An atom without the Pauli principle: 25 bosons around a charge 38

In atomic units and in the continuum, 25 bosons of unit mass around a fixed charge 38 have H = Σ (pᵢ²/2 − 38/rᵢ) + Σ 1/rᵢⱼ, with 300 pairs. Bound the lowest energy E.

Final and intermediate bounds are rounded outwards (lower ones down, upper ones up), with their coefficients rounded in the safe direction. Gaps and percentages come from the printed numbers.

1. No repulsion. All 25 can be in 1s, so E ≥ −25·38²/2 = −18050.

2. Pair projections. Let Pᵢ project particle i on e^(−38r), outside which its energy is at least −361/2. Two particles in e^(−38r) have ⟨r₁₂⟩ = 35/608, so by Cauchy–Schwarz 1/rᵢⱼ ≥ (608/35)PᵢPⱼ. With n = Σ Pᵢ,
H ≥ −9025/2 − 1083n/2 + (304/35)n(n − 1).
Raising n lowers this while n < 1995/64, so the worst n is 25: E ≥ −9025/2 − 27075/2 + 36480/7 = −89870/7 ≥ −12840.

3. Hulthén screening. With v = δ/(e^(δr) − 1), 25 bosons in the potential −38v have at least S = −(25/2)(38 − δ/2)² = −18050 + 475δ − 25δ²/8. A cloud with potential Q(1/r − v) turns p²/2 − 38/r into Q/38 of the screened operator plus 1 − Q/38 of the bare one, and each is filled separately. The kernel w = 1/r − v has a positive Fourier transform (Mathieu's inequality), and w(0) = δ/2. So the w-energy of 25 unit charges and a central −Q, self-energies included, isn't negative: Σ 1/rᵢⱼ ≥ QΣ w(rᵢ) − (25 + Q²)δ/4. Here and below, the rows show the best Q from a scan of integers, and a few others.
Q = 12: E ≥ (6/19)S − (13/19)·18050 − (25/4 + 144/4)δ ≥ −18050 + 107.7δ − 0.9869δ², at least −15120 for δ = 55.
Q = 17: E ≥ (17/38)S − (21/38)·18050 − (25/4 + 289/4)δ ≥ −18050 + 134δ − 1.399δ², at least −14850 for δ = 48.
Q = 25: E ≥ (25/38)S − (13/38)·18050 − (25/4 + 625/4)δ ≥ −18050 + 150δ − 2.056δ², at least −15320 for δ = 36.

4. Onsager's inequality with a fitted potential. The kernel (1 − e^(−μr))/r < 1/r is positive definite, and completing its square about a potential u(r)/r with u(0) = 0 gives Σ 1/rᵢⱼ ≥ Σ u(rᵢ)/rᵢ − ½∫(u′² + u″²/μ²)dr − 25μ/2. Choose a positive orbital φ with the cusp 38, and read off the Φ = u/r that makes it the ground state of p²/2 − 38/r + Φ. The rows are at and near φ's optimized power.
For φ = y^0.5·e^(−27r) with y = 1/(1 + 22r), the level is −364.5 and Φ = 539y + 181.5y². Then u′ = 357.5y² + 363y³, u″ = −22(715y³ + 1089y⁴) and dr = −dy/(22y²), so
∫u′² = (357.5²/3 + 357.5·181.5 + 0.8·181.5²)/22 ≤ 6084, ∫u″² = 22·(0.8·357.5² + 4·357.5·181.5 + 36·181.5²/7) ≤ 11690000,
and μ = 100 gives E ≥ −25·364.5 − 6084/2 − 11690000/(2·100²) − 1250 ≥ −13990.
For φ = y·e^(−24r) with y = 1/(1 + 14r), the level is −288 and Φ = 532y + 196y². Then u′ = 336y² + 392y³, u″ = −14(672y³ + 1176y⁴) and dr = −dy/(14y²), so
∫u′² = (336²/3 + 336·196 + 0.8·196²)/14 ≤ 9588, ∫u″² = 14·(0.8·336² + 4·336·196 + 36·196²/7) ≤ 7719000,
and μ = 90 gives E ≥ −25·288 − 9588/2 − 7719000/(2·90²) − 1125 ≥ −13600.
For φ = y²·e^(−20r) with y = 1/(1 + 9r), the level is −200 and Φ = 522y + 243y². Then u′ = 279y² + 486y³, u″ = −9(558y³ + 1458y⁴) and dr = −dy/(9y²), so
∫u′² = (279²/3 + 279·243 + 0.8·243²)/9 ≤ 15670, ∫u″² = 9·(0.8·279² + 4·279·243 + 36·243²/7) ≤ 5735000,
and μ = 80 gives E ≥ −25·200 − 15670/2 − 5735000/(2·80²) − 1000 ≥ −14290.

5. A trial state. All 25 in e^(−ζr), where ⟨1/r₁₂⟩ = 5ζ/8, have ⟨H⟩ = 25ζ²/2 − 950ζ + 375ζ/2. At ζ = 61/2, E ≤ −25·(61/2)²/2 = −93025/8 ≤ −11620.

Result: −12840 ≤ E ≤ −11620. Relative to the trial energy's rise above step 1, 6430, the gaps are 19.0% (pair projections), 50.2% (Onsager, Hulthén cloud) and 30.8% (Onsager, fitted orbital). The best product state has −11730 (uncertified), 1110 above the lower bound and 110 below the upper. For the power 1, the terms in μ come to about 1600, or 80.8% of that bound's gap of 1980.

Second case. 25 bosons of unit mass around a fixed charge 50 have H = Σ (pᵢ²/2 − 50/rᵢ) + Σ 1/rᵢⱼ, with 300 pairs.

1. No repulsion. All 25 can be in 1s, so E ≥ −25·50²/2 = −31250.

2. Pair projections. Let Pᵢ project particle i on e^(−50r), outside which its energy is at least −625/2. Two particles in e^(−50r) have ⟨r₁₂⟩ = 7/160, so by Cauchy–Schwarz 1/rᵢⱼ ≥ (160/7)PᵢPⱼ. With n = Σ Pᵢ,
H ≥ −15625/2 − 1875n/2 + (80/7)n(n − 1).
Raising n lowers this while n < 2625/64, so the worst n is 25: E ≥ −15625/2 − 46875/2 + 48000/7 = −170750/7 ≥ −24400.

3. Hulthén screening. With v = δ/(e^(δr) − 1), 25 bosons in the potential −50v have at least S = −(25/2)(50 − δ/2)² = −31250 + 625δ − 25δ²/8.
Q = 12: E ≥ (6/25)S − (19/25)·31250 − (25/4 + 144/4)δ ≥ −31250 + 107.7δ − 0.75δ², at least −27390 for δ = 72.
Q = 17: E ≥ (17/50)S − (33/50)·31250 − (25/4 + 289/4)δ ≥ −31250 + 134δ − 1.063δ², at least −27030 for δ = 63.
Q = 25: E ≥ (1/2)S − (1/2)·31250 − (25/4 + 625/4)δ ≥ −31250 + 150δ − 1.563δ², at least −27660 for δ = 48.

4. Onsager's inequality with a fitted potential. The kernel (1 − e^(−μr))/r < 1/r is positive definite, and completing its square about a potential u(r)/r with u(0) = 0 gives Σ 1/rᵢⱼ ≥ Σ u(rᵢ)/rᵢ − ½∫(u′² + u″²/μ²)dr − 25μ/2.
For φ = y^0.3·e^(−39.8r) with y = 1/(1 + 34r), the level is −792.02 and Φ = 752.76y + 225.42y². Then u′ = 527.34y² + 450.84y³, u″ = −34(1054.68y³ + 1352.52y⁴) and dr = −dy/(34y²), so
∫u′² = (527.34²/3 + 527.34·225.42 + 0.8·225.42²)/34 ≤ 7419, ∫u″² = 34·(0.8·527.34² + 4·527.34·225.42 + 36·225.42²/7) ≤ 32620000,
and μ = 140 gives E ≥ −25·792.02 − 7419/2 − 32620000/(2·140²) − 1750 ≥ −26100.
For φ = y^0.7·e^(−36r) with y = 1/(1 + 20r), the level is −648 and Φ = 784y + 238y². Then u′ = 546y² + 476y³, u″ = −20(1092y³ + 1428y⁴) and dr = −dy/(20y²), so
∫u′² = (546²/3 + 546·238 + 0.8·238²)/20 ≤ 13740, ∫u″² = 20·(0.8·546² + 4·546·238 + 36·238²/7) ≤ 21000000,
and μ = 120 gives E ≥ −25·648 − 13740/2 − 21000000/(2·120²) − 1500 ≥ −25300.
For φ = y·e^(−35r) with y = 1/(1 + 15r), the level is −612.5 and Φ = 750y + 225y². Then u′ = 525y² + 450y³, u″ = −15(1050y³ + 1350y⁴) and dr = −dy/(15y²), so
∫u′² = (525²/3 + 525·225 + 0.8·225²)/15 = 16700, ∫u″² = 15·(0.8·525² + 4·525·225 + 36·225²/7) ≤ 14310000,
and μ = 100 gives E ≥ −25·612.5 − 16700/2 − 14310000/(2·100²) − 1250 ≥ −25630.

5. A trial state. All 25 in e^(−ζr), where ⟨1/r₁₂⟩ = 5ζ/8, have ⟨H⟩ = 25ζ²/2 − 1250ζ + 375ζ/2. At ζ = 85/2, E ≤ −25·(85/2)²/2 = −180625/8 ≤ −22570.

Result: −24400 ≤ E ≤ −22570. Relative to the trial energy's rise above step 1, 8680, the gaps are 21.1% (pair projections), 51.4% (Onsager, Hulthén cloud) and 31.5% (Onsager, fitted orbital). The best product state has −22680 (uncertified). For the power 0.7, the terms in μ come to about 2230, or 81.7% of that bound's gap of 2730.

Third case. 25 bosons of unit mass around a fixed charge 75 have H = Σ (pᵢ²/2 − 75/rᵢ) + Σ 1/rᵢⱼ, with 300 pairs.

1. No repulsion. All 25 can be in 1s, so E ≥ −25·75²/2 = −140625/2 ≥ −70320.

2. Pair projections. Let Pᵢ project particle i on e^(−75r), outside which its energy is at least −5625/8. Two particles in e^(−75r) have ⟨r₁₂⟩ = 7/240, so by Cauchy–Schwarz 1/rᵢⱼ ≥ (240/7)PᵢPⱼ. With n = Σ Pᵢ,
H ≥ −140625/8 − 16875n/8 + (120/7)n(n − 1).
Raising n lowers this while n < 7875/128, so the worst n is 25: E ≥ −140625/8 − 421875/8 + 72000/7 = −840375/14 ≥ −60030.

3. Onsager's inequality with a fitted potential. The kernel (1 − e^(−μr))/r < 1/r is positive definite, and completing its square about a potential u(r)/r with u(0) = 0 gives Σ 1/rᵢⱼ ≥ Σ u(rᵢ)/rᵢ − ½∫(u′² + u″²/μ²)dr − 25μ/2.
For φ = y^0.2·e^(−65r) with y = 1/(1 + 50r), the level is −2112.5 and Φ = 1150y + 300y². Then u′ = 850y² + 600y³, u″ = −50(1700y³ + 1800y⁴) and dr = −dy/(50y²), so
∫u′² = (850²/3 + 850·300 + 0.8·300²)/50 ≤ 11360, ∫u″² = 50·(0.8·850² + 4·850·300 + 36·300²/7) ≤ 103100000,
and μ = 200 gives E ≥ −25·2112.5 − 11360/2 − 103100000/(2·200²) − 2500 ≥ −62290.
For φ = y^0.4·e^(−61.8r) with y = 1/(1 + 33r), the level is −1909.62 and Φ = 1251.36y + 304.92y². Then u′ = 946.44y² + 609.84y³, u″ = −33(1892.88y³ + 1829.52y⁴) and dr = −dy/(33y²), so
∫u′² = (946.44²/3 + 946.44·304.92 + 0.8·304.92²)/33 ≤ 20050, ∫u″² = 33·(0.8·946.44² + 4·946.44·304.92 + 36·304.92²/7) ≤ 77530000,
and μ = 200 gives E ≥ −25·1909.62 − 20050/2 − 77530000/(2·200²) − 2500 ≥ −61240.
For φ = y^0.8·e^(−60.6r) with y = 1/(1 + 18r), the level is −1836.18 and Φ = 1131.84y + 233.28y². Then u′ = 898.56y² + 466.56y³, u″ = −18(1797.12y³ + 1399.68y⁴) and dr = −dy/(18y²), so
∫u′² = (898.56²/3 + 898.56·233.28 + 0.8·233.28²)/18 ≤ 29020, ∫u″² = 18·(0.8·898.56² + 4·898.56·233.28 + 36·233.28²/7) ≤ 31760000,
and μ = 140 gives E ≥ −25·1836.18 − 29020/2 − 31760000/(2·140²) − 1750 ≥ −62980.

4. A trial state. All 25 in e^(−ζr), where ⟨1/r₁₂⟩ = 5ζ/8, have ⟨H⟩ = 25ζ²/2 − 1875ζ + 375ζ/2. At ζ = 135/2, E ≤ −25·(135/2)²/2 = −455625/8 ≤ −56950.

Result: −60030 ≤ E ≤ −56950. Relative to the trial energy's rise above step 1, 13370, the gaps are 23.0% (pair projections) and 32.1% (Onsager, fitted orbital). The best product state has −57050 (uncertified). For the power 0.4, the terms in μ come to about 3470, or 80.9% of that bound's gap of 4290.